Building the Kantorovich potential of five electrons on 9 sites of a honeycomb lattice

A finite lattice model has five electrons, at most one per site. Along two unit vectors at 60°, the sites are A (4,0), B (2,1), C (3,1), D (0,2), E (1,2), F (1,3), G (0,4), H (0,5), J (1,5):

        A
     B C
  D E
     F
    G
     H J

The Coulomb pair energy 36/r is rounded to w = 36, 21, 18, 14, 12, 10, 10, 9, 8, 8 at squared distances r² = 1, 3, 4, 7, 9, 12, 13, 16, 19, 21. The mean occupations are ρ = A 0.7, B 0.3, C 0.2, D 0.9, E 0.9, F 0.9, G 0.4, H 0.2, J 0.5. A plan is a mixture of configurations (lists of occupied sites) with these means, and V is the least mean repulsion of any plan. No quantum state with these occupations has less.

The pair energies are
   B  C  D  E  F  G  H  J
A 21 36 10 14 12  9  8  8
B    36 21 36 21 14 10 10
C       14 21 18 12 10 10
D          36 21 18 12 10
E             36 21 14 12
F                36 21 18
G                   36 21
H                      36

Given any potential u on the sites, call a configuration's repulsion minus its sum of u its net energy. If c is the lowest of the 126 net energies, averaging gives V ≥ c + Σ u_i ρ_i. Start from the Hartree potential Σ_{j≠i} w_ij ρ_j, rounded: u = A 55, B 105, C 96, D 82, E 107, F 97, G 98, H 85, J 62. The lowest is BCDGH, with c = 183 − 105 − 96 − 82 − 98 − 85 = −283, so V ≥ −283 + 433.8 = 150.8.

If every lowest configuration has at most k electrons in a set S, but ρ(S) > k, raising u on S by δ gains δ(ρ(S) − k), until a fuller configuration ties. Each step scans many sets for an S with a large gain. It lists the configurations that are lowest, then one that ties with them soonest and its present net energy.
1. S = ADEFG has ρ = 3.8 but gets 2 from BCDGH. CDEGH has 3 there, at 194 − 96 − 82 − 107 − 98 − 85 = −274, so δ = 9. Now u = (64, 105, 96, 91, 116, 106, 107, 85, 62), c = −301, V ≥ 167.
2. S = AEF has ρ = 2.5 but gets at most 1 from BCDGH, CDEGH. ABDFH has 2 there, at 157 − 64 − 105 − 91 − 106 − 85 = −294, so δ = 7. Now u = (71, 105, 96, 91, 123, 113, 107, 85, 62), c = −308, V ≥ 177.5.
3. S = ADEFJ has ρ = 3.9 but gets at most 3 from ABDFH, ABEGH, CDEGH. ADEFH has 4 there, at 184 − 71 − 91 − 123 − 113 − 85 = −299, so δ = 9. Now u = (80, 105, 96, 100, 132, 122, 107, 85, 71), c = −335, V ≥ 185.6.
4. S = BDEFGJ has ρ = 3.9 but gets 3 from ABDFH, ADEFH. ABDFG has 4 there, at 183 − 80 − 105 − 100 − 122 − 107 = −331, so δ = 4. Now u = (80, 109, 96, 104, 136, 126, 111, 85, 75), c = −347, V ≥ 189.2.
5. S = BDEFJ has ρ = 3.5 but gets 3 from ABDFG, ABDFH, ADEFH, ADEGJ, CDEGJ. ADEFJ has 4 there, at 177 − 80 − 104 − 136 − 126 − 75 = −344, so δ = 3. Now u = (80, 112, 96, 107, 139, 129, 111, 85, 78), c = −356, V ≥ 190.7.
6. S = BCEF has ρ = 2.3 but gets at most 2 from ABDFG, ABDFH, ADEFH, ADEFJ, ADEGJ, CDEGJ. CDEFH has 3 there, at 203 − 96 − 107 − 139 − 129 − 85 = −353, so δ = 3. Now u = (80, 115, 99, 107, 142, 132, 111, 85, 78), c = −362, V ≥ 191.6.
7. S = BDEFGHJ has ρ = 4.1 but gets 4 from ABDFG, ABDFH, ADEFH, ADEFJ, CDEFH, CDEFJ, CDEGJ. BDEGJ has 5 there, at 199 − 115 − 107 − 142 − 111 − 78 = −354, so δ = 8. Now u = (80, 123, 99, 115, 150, 140, 119, 93, 86), c = −394, V ≥ 192.4.
8. S = DEFG has ρ = 3.1 but gets at most 3 from ABDFG, ABDFH, ADEFH, ADEFJ, BDEGJ, CDEFH, CDEFJ, CDEGJ. ADEFG has 4 there, at 213 − 80 − 115 − 150 − 140 − 119 = −391, so δ = 3. Now u = (80, 123, 99, 118, 153, 143, 122, 93, 86), c = −403, V ≥ 192.7.
9. S = ABCE has ρ = 2.1 but gets 2 from ABDFG, ADEFG, ADEFH, ADEFJ, BDEGJ, CDEFH, CDEFJ, CDEGJ. ABEFG has 3 there, at 220 − 80 − 123 − 153 − 143 − 122 = −401, so δ = 2. Now u = (82, 125, 101, 118, 155, 143, 122, 93, 86), c = −407, V ≥ 192.9.

The lowest configurations can now be mixed into ρ, and such a plan attains the bound:
probability | configuration | repulsion | sum of u
0.4 | ADEFJ | 10 + 14 + 12 + 8 + 36 + 21 + 10 + 36 + 12 + 18 = 177 | 584
0.2 | CDEFH | 14 + 21 + 18 + 10 + 36 + 21 + 12 + 36 + 14 + 21 = 203 | 610
0.1 | ABDFG | 21 + 10 + 12 + 9 + 21 + 21 + 14 + 21 + 18 + 36 = 183 | 590
0.1 | ABEFG | 21 + 14 + 12 + 9 + 36 + 21 + 14 + 36 + 21 + 36 = 220 | 627
0.1 | ADEFG | 10 + 14 + 12 + 9 + 36 + 21 + 18 + 36 + 21 + 36 = 213 | 620
0.1 | BDEGJ | 21 + 36 + 14 + 10 + 36 + 18 + 10 + 21 + 12 + 21 = 199 | 606
Hence V = 0.4·177 + 0.2·203 + 0.1·183 + 0.1·220 + 0.1·213 + 0.1·199 = 192.9, which is 24.04 below the mean field, Σ_{i<j} w_ij ρ_i ρ_j = 216.94. Relative to that 24.04, the gap was 175% initially, 64% after step 2, 9.2% after step 5, 2.1% after step 7 and 0.83% after step 8.

Other starting points would have given:
trial potential | u, rounded | lowest | V ≥ | gap
zero | 0, 0, 0, 0, 0, 0, 0, 0, 0 | ABDGJ | 142 | 212%
the Fermi–Amaldi potential, 4/5 of Σ_{j≠i} w_ij ρ_j | 44, 84, 76, 66, 85, 78, 78, 68, 50 | BCDGH | 158.1 | 145%
the potential of ρ less the one unit of charge nearest the site (its own first) | 46, 80, 67, 78, 103, 94, 77, 57, 49 | CDEGJ | 184.8 | 34%